Antiferromagnetic spin-1 bosons on the rhombic chain at filling 1

Each site of the infinite rhombic chain (each hub A is linked to the next through two B sites in parallel) holds any number of spin-1 bosons, with Cartesian components a, b, c, total number n and total spin S. An A site (1/3 of all) has 4 neighbours, and a B site has 2 neighbours.
H = −Σ_⟨ij⟩ K_ij + Σ u_i, with K_ij = a_i†a_j + b_i†b_j + c_i†c_j + h.c. and u = 2n(n − 1) + (S² − 2n).
Bound e, the lowest energy per site at mean density ⟨n⟩ = 1.

Bounds and percentage ranges are rounded outwards (lower ends down, upper ends up). Gaps and other percentages come from the printed numbers.

Anderson's bound writes H as a sum of overlapping cluster Hamiltonians h, each at least its lowest level. Single bonds need no chemical potential here. Each h conserves N = Σ n, so small N can be diagonalized (levels at or near the minimum are rounded down, to certified floors). For the tail of large N, h is bounded by a sum of one-site floors, since ±K_ij ≤ n_i + n_j, and S² ≥ 0 gives u ≥ −4n + 2n².
A bond, from A to B, has h = −K₁₂ + ¼u₁ + ½u₂. For N = 0…5 the lowest levels are 0, −1, −2.0001, −1.971, −1.991, −0.58. For whole n the floor is 0.5n² − 2n ≥ 2n − 8 on A and n² − 3n ≥ 2n − 6 on B, so h ≥ 2N − 14, which is at least −2 from N = 6 on. So e ≥ 4/3 × (−2.0001) ≥ −2.667.

Trial states bound e from above. The best Gutzwiller product of one-site states that was found has probabilities P(0), P(1), … ≈ 0.205, 0.468, 0.280, 0.044, 0.003, <0.001, … with a condensate amplitude of 0.98 on A, and 0.303, 0.494, 0.190, 0.013, <0.001, … with a condensate amplitude of 0.85 on B. From its unrounded amplitudes, on-site energy 0.5254 and hopping −2.2238 give e ≤ −1.698. Products of clusters of 2 and 1 sites, holding 1/4 of the bonds, give −1.728. Matrix-product states of bond dimension 2, 4 and 8 give −1.765, −1.845 and −1.875.

In the table, a cluster's bonds first have equal weights within a class, each with its share of its ends. Then each u, n and bond gets its own weight. The chemical potential is optimized for every entry. Sectors up to the listed N are certified one by one, on symmetric states, which hold the lowest level by Perron–Frobenius. Gaps from the reweighted bounds to −1.875 are relative to T = 2.30, the size of the hopping energy in the matrix-product state.
clusters | sites | N ≤ | states in the largest sector | e ≥ (equal) | e ≥ (reweighted) | gap | seconds
bonds | 2 | 11 | 4368 | −2.667 | −2.667 | 34% | 0.3
pairs of adjacent bonds | 3, 3 | 10 | 22194 | −2.249 | −2.222 | 15% | 4
4-rings | 4 | 12 | 353084 | −2.164 | −2.164 | 13% | 69

At the optimum the 4-site cluster has N = 4 and 6 with weights 0.94 and 0.06. Thus −2.164 ≤ e ≤ −1.875, and the Gutzwiller bound is too high by 7.6% to 21% of T.

With the hopping scaled by s, using reweighted bonds:
s | e ≥ | Gutzwiller e ≤
1/4 | −0.667 | −0.310
1/2 | −1.334 | −0.700
3/4 | −2.001 | −1.167
5/4 | −3.338 | −2.273
3/2 | −4.015 | −2.879
2 | −5.387 | −4.147
As e is concave in s, the true hopping energy at s = 1 is at least (−5.387 + 1.875)/1 = −3.512 and at most (−1.875 + 0.667)/0.75 < −1.610.